Casimir inequalities for a spin-(2, ½, 2, ½) Heisenberg strip with four sites and four triangles per cell

Each cell n ∈ ℤ has spins aₙ, bₙ, cₙ and dₙ of lengths 2, ½, 2 and ½ (ħ = 1), and

H = Σₙ [−aₙ·bₙ − bₙ·cₙ + aₙ·cₙ + aₙ·dₙ + dₙ·cₙ₊₁ + cₙ·dₙ + dₙ·aₙ₊₁ − cₙ·aₙ₊₁].

Bound the ground-state energy per cell, e, in exact rationals by adding angular momenta.

Bounds and percentage ranges are rounded outwards (lower ends down, upper ends up), but a fraction's decimal after ≈ is rounded to the nearest. The gap and percentages come from the printed bounds.

Averaged over n, let x = ⟨aₙ·bₙ + bₙ·cₙ⟩/2, y = ⟨aₙ·cₙ⟩, z = ⟨aₙ·dₙ + dₙ·cₙ₊₁⟩/2, u = ⟨cₙ·dₙ + dₙ·aₙ₊₁⟩/2 and v = ⟨cₙ·aₙ₊₁⟩, so that e = −2x + y + 2z + 2u − v. A block here is two groups of spins, with one coupling inside each and one between them. The pairs in a group of total length A add up to [A(A + 1) − Σs(s + 1)]/2, and groups of lengths A ≥ B have a scalar product in [−B(A + 1), AB]. A block's lowest level, averaged over its images under the lattice's symmetries, is a linear inequality on the means, and a linear program combines these.

Single bonds give x ≤ 1, y ≥ −6, z ≥ −3/2, u ≥ −3/2 and v ≤ 4, so e ≥ −2 − 6 − 3 − 3 − 4 = −18.

Blocks of three spins:
- With a₁ + c₁ of length 0, 1, 2, 3 or 4, −2 b₁·(a₁ + c₁) + a₁·c₁ is at least −6, −6, −5, −3 or 0, so −4x + y ≥ −6 (the last optimum had −10).
- With a₁ + c₁ of length 0, 1, 2, 3 or 4, 4 d₁·(a₁ + c₁) + a₁·c₁ is at least −6, −9, −9, −8 or −6, so y + 4z + 4u ≥ −9 (was −18).
Then e = (1/2)(−4x + y) + (1/2)(y + 4z + 4u) − v ≥ −3 − 9/2 − 4 = −23/2 = −11.5. An optimal point is x = 1/4, y = −5, z = 1/4, u = −5/4, v = 4. Such blocks of four, five or six gain nothing in x, y, z, u and v alone.

Bring in the uncoupled p = ⟨aₙ·aₙ₊₁ + cₙ·cₙ₊₁⟩/2 and q = ⟨aₙ·cₙ₊₁⟩, which must cancel in the end:
- With a₁ + c₁ of length 0, 1, 2, 3 or 4, −4 b₁·(a₁ + c₁) + a₁·c₁ is at least −6, −7, −7, −6 or −4, so −8x + y ≥ −7.
- With a₁ + c₁ + a₂ + c₂ of length 0, 1, 2, 3, 4, 5, 6, 7 or 8, 6 d₁·(a₁ + c₁ + a₂ + c₂) + a₁·c₁ + a₁·a₂ + a₁·c₂ + c₁·a₂ + c₁·c₂ + a₂·c₂ is at least −12, −17, −18, −18, −17, −15, −12, −8 or −3, so 2y + 12z + 12u + v + 2p + q ≥ −18.
- Of the 25 choices of length for d₁ + a₂ + c₂ and a₁ + c₁, −4 (a₁ + c₁)·(d₁ + a₂ + c₂) + 5 (d₁·a₂ + d₁·c₂ + a₂·c₂) + 2 a₁·c₁ is least at (½, 0), (½, 1) and (5/2, 4), the first giving 0 − 30 − 12 = −42, so 7y + z + u − 4v − 8p − 4q ≥ −42.
Then e = (11/98)(−8x + y) + (27/98)(−4x + y) + (8/49)(2y + 12z + 12u + v + 2p + q) + (2/49)(7y + z + u − 4v − 8p − 4q) − v ≥ −11/14 − 81/49 − 144/49 − 12/7 − 4 = −1087/98 ≈ −11.0918. An optimal point is x = 1/4, y = −5, z = 20/49, u = −59/49, v = 4, p = −2, q = 76/49.

All two-group blocks of up to six among seven consecutive spins (ordered a₁, b₁, c₁, d₁, a₂, …), with 15 unknowns, give e ≥ −709/64 ≈ −11.0781 from 6 inequalities, a separate certificate that is not printed. The uncoupled p and q were picked with hindsight, by trying subsets of the means in this program's certificate.

From above, take products of blocks in which two groups at full length are coupled to their least total spin. The projection theorem gives the moments, and a bond between blocks has their product. Periods of 1 and 2 cells were searched.
- Single spins, repeated every two cells: point a₁, b₁, d₁, c₂, d₂ up and c₁, a₂, b₂ down. Then x = (2×1 − 2×1)/4 = 0, y = −4, z = (2×1 − 2×1)/4 = 0, u = (−2×1 + 2×1)/4 = 0 and v = 4, so e ≤ −8.
- Pairs, repeated every two cells: couple c₁ with d₁ to total spin 3/2, pointing down, so that ⟨c₁·d₁⟩ = −3/2, ⟨cᶻ₁⟩ = −9/5 and ⟨dᶻ₁⟩ = 3/10; likewise c₂ with d₂, pointing up; point a₁, b₁ up and a₂, b₂ down. Then x = (2×1 − 2×9/10)/4 = 1/20, y = −18/5, z = (2×3/5 + 2×27/50)/4 = 57/100, u = (−2×3/2 − 2×3/5)/4 = −21/20 and v = 18/5, so e ≤ −413/50 = −8.26.
- Up to four spins, repeated every two cells: couple c₁ + a₂ (spin 4) with d₁ to total spin 7/2, pointing down, so that, for example, ⟨c₁·d₁⟩ = −5/4, ⟨cᶻ₁⟩ = −35/18 and ⟨dᶻ₁⟩ = 7/18; likewise c₂ + a₃ with d₂, pointing up; point b₁, b₂ up. Then x = (2×35/36 − 2×35/36)/4 = 0, y = −1225/324, z = 245/324, u = −5/4 and v = 4, so e ≤ −947/108 ≈ −8.7685.

Numerically, weighted clusters of 8 spins certify e ≥ −10.400 (0.4 s for the best cluster tried), and a matrix-product state of bond dimension 32 certifies e ≤ −10.089 (2 s). The gap between the rational bounds −709/64 (from all two-group blocks) and −947/108 is 2.31, about 23% of |e| ≈ 10.089. By the numerical bounds, the rational lower bound's own error is 29 to 43% of that gap.

The matrix-product state has x = 0.328, y = −3.922, z = −0.279, u = −0.580, v = 3.794, p = −3.077 and q = 3.480 (uncertified). Its excess over −1087/98, which includes its own error, is the sum of each inequality's slack times its multiplier:

inequality | slack | multiplier | product
−8x + y ≥ −7 | 0.454 | 11/98 | 0.051
−4x + y ≥ −6 | 0.766 | 27/98 | 0.211
2y + 12z + 12u + v + 2p + q ≥ −18 | 0.968 | 8/49 | 0.158
7y + z + u − 4v − 8p − 4q ≥ −42 | 9.207 | 2/49 | 0.376
v ≤ 4 | 0.206 | 1 | 0.206

These products, from the rounded means, add up to 1.002.

With coupling J on the x and v bonds, e = 2Jx + y + 2z + 2u + Jv. Keep to coupled pairs. Other blocks then matter too:
- With a₁ + c₁ of length 0, 1, 2, 3 or 4, −6 b₁·(a₁ + c₁) + a₁·c₁ is at least −6, −8, −9, −9 or −8, so −12x + y ≥ −9.
- With a₁ + c₁ of length 0, 1, 2, 3 or 4, 6 d₁·(a₁ + c₁) + a₁·c₁ is at least −6, −11, −12, −12 or −11, so y + 6z + 6u ≥ −12.
- (a₁ + c₁ + d₁)² ≥ 3/4 (spin ½ or more) puts its three pairs' sum at or above (3/4 − 2×6 − 3/4)/2, so y + z + u ≥ −6.

J | optimal x, y, z, u, v | e ≥
−4 to −2 | 1/2, −3, −5/4, −1/4, 4 | −6 + 5J
−2 to 0 | 1/4, −5, −5/4, 1/4, 4 | −7 + (9/2)J